Is Seidl's plan optimal for three electrons with a softened Coulomb repulsion?

On a continuous line, the unit cells from x = 0 to 12 have constant densities ρ = A 0.25, B 0.1, C 0.25, D 0.2, E 0.2, F 0.4, G 0.2, H 0.4, J 0.25, K 0.45, L 0.1, M 0.2. Pairs at distance d repel with w = 1/√(d² + 25). V is the least mean repulsion of any plan, a joint distribution of the 3 positions with density ρ.

Bounds on V are rounded outwards (lower ones down, upper ones up), and percentages come from the printed numbers. Numbers after “at least” are rounded down, and those after “within” up, as is the constant κ.

With ∫xρ = 18.75 and ∫x²ρ = 147.80, the mean d² of a pair is at most (147.80 − 351.56/3) ≈ 30.6, which would need a fixed centre of mass. As w is falling and convex in d², V ≥ 0.402.

The running totals of ρ are 0.25, 0.35, 0.6, 0.8, 1, 1.4, 1.6, 2, 2.25, 2.7, 2.8, 3. Seidl's plan puts particles where they reach t, t + 1 and t + 2, for t uniform in (0, 1), moving linearly through
t | positions | repulsion, at the unrounded positions
0 | 0, 5, 8 | 0.419
0.25 | 1, 5.63, 9 | 0.419
0.35 | 2, 5.88, 9.22 | 0.438
0.4 | 2.2, 6, 9.33 | 0.440
0.6 | 3, 7, 9.78 | 0.450
0.7 | 3.5, 7.25, 10 | 0.457
0.8 | 4, 7.5, 11 | 0.444
1 | 5, 8, 12 | 0.444
Integrating over t gives V ≤ 0.43768120. The plan would be optimal if w were convex in d, but w is concave below d ≈ 3.54. The tangent at d = 6.37 stays under w down to 0, and using it on that stretch makes w convex and gives V ≥ 0.42656850. The two differ because neighbours come within 2.75.

A plan on cell centres becomes a continuous one, with the same distances, when all particles slide together across their cells. This one gives V ≤ 0.43649:
probability | cells | d | repulsion, rounded
0.2 | AFK | 5, 9, 4 | 0.14142 + 0.09713 + 0.15617 = 0.39472
0.05 | AGK | 6, 9, 3 | 0.12804 + 0.09713 + 0.17150 = 0.39667
0.1 | BHJ | 6, 7, 1 | 0.12804 + 0.11625 + 0.19612 = 0.44041
0.05 | CGK | 4, 7, 3 | 0.15617 + 0.11625 + 0.17150 = 0.44392
0.15 | CHJ | 5, 6, 1 | 0.14142 + 0.12804 + 0.19612 = 0.46558
0.05 | CHK | 5, 7, 2 | 0.14142 + 0.11625 + 0.18570 = 0.44337
0.1 | DGL | 3, 7, 4 | 0.17150 + 0.11625 + 0.15617 = 0.44392
0.1 | DHK | 4, 6, 2 | 0.15617 + 0.12804 + 0.18570 = 0.46991
0.2 | EFM | 1, 7, 6 | 0.19612 + 0.11625 + 0.12804 = 0.44041

For a lower bound, take any plan and round each coordinate up or down at random, independently and without bias, to a mesh of spacing h. That adds a variance of h²/6 on average, so if w″ ≤ κ the repulsion rises by at most κh²/6 for each pair, or κh²/2 in all. Here w″ peaks at d² = 37.5, and κ = 0.00162 suffices. Whatever the plan, each cell's weight goes equally to its ends, giving node occupations m. So for any potential u on the nodes, the rounded plan costs at least the mesh bound, Σmu + min(repulsion − Σu), minimized over all their configurations. For h = 1, with an optimal u rounded:
x = 0, 1, 2, 3, 4, 5, 6, 7, 8, 9, 10, 11, 12: m = 0.125, 0.175, 0.175, 0.225, 0.2, 0.3, 0.3, 0.3, 0.325, 0.35, 0.275, 0.15, 0.1; u = 0, 0.02226, 0.04583, 0.07101, 0.0952, 0.11128, 0.11337, 0.11382, 0.11128, 0.0956, 0.07141, 0.04583, 0.02221
Rounded down, Σmu is 0.246833 and the minimum is 0.187675, with particles at 1, 8 and 8.

Finer meshes, with upper bounds from sliding plans across cells of side h (the best of which stands for V in gap/V), give
h | nodes | mesh bound | κh²/2, rounded up | V ≥ | V ≤ | gap/V | time
1 | 13 | 0.43450 | 0.00081 | 0.43369 | 0.43649 | 0.64% | 0.01 s
1/2 | 25 | 0.43521 | 0.00021 | 0.43500 | 0.43564 | 0.15% | 0.01 s
1/4 | 49 | 0.435344 | 0.000051 | 0.435293 | 0.435471 | 0.041% | 0.02 s
1/8 | 97 | 0.435391 | 0.000013 | 0.435378 | 0.435420 | 0.0096% | 0.08 s
1/16 | 193 | 0.4354002 | 0.0000032 | 0.4353970 | 0.4354087 | 0.0027% | 0.4 s
1/32 | 385 | 0.43540326 | 0.00000080 | 0.43540246 | 0.43540514 | 0.00062% | 3 s

In the finest mesh plan, particles come as close as 0.031, and the centre of mass has variance 0.61, against 1.3 in Seidl's. A particle's mean distance to its nearest neighbour, by its cell, is (uncertified)
cell | A | B | C | D | E | F | G | H | J | K | L | M
Seidl's plan | 4.81 | 4.25 | 3.89 | 3.75 | 3.25 | 3.25 | 3.06 | 3.10 | 3.19 | 3.09 | 3.12 | 3.75
mesh plan | 5.31 | 6.00 | 4.82 | 3.54 | 0.81 | 2.14 | 3.19 | 1.70 | 0.91 | 3.28 | 5.19 | 5.14

The best of these bounds are 0.43540246 ≤ V ≤ 0.43540514, so Seidl's plan is too high by at least 0.52%. Changing the range in w = 1/√(d² + s), and taking the better of the mesh h = 1/16 and the bounds from Seidl's plan:
s | V ≥ | V ≤ | Seidl's plan | which is
2.25 | 0.6539 | 0.6540 | 0.6540 | optimal, as the tangent at d = 1.91 leaves w unchanged at all its distances
9 | 0.555446 | 0.555457 | 0.555457 | within 0.0020%, but not proved optimal
64 | 0.3168 | 0.3169 | 0.3202 | too high by at least 1.0%
225 | 0.18847 | 0.18849 | 0.18954 | too high by at least 0.55%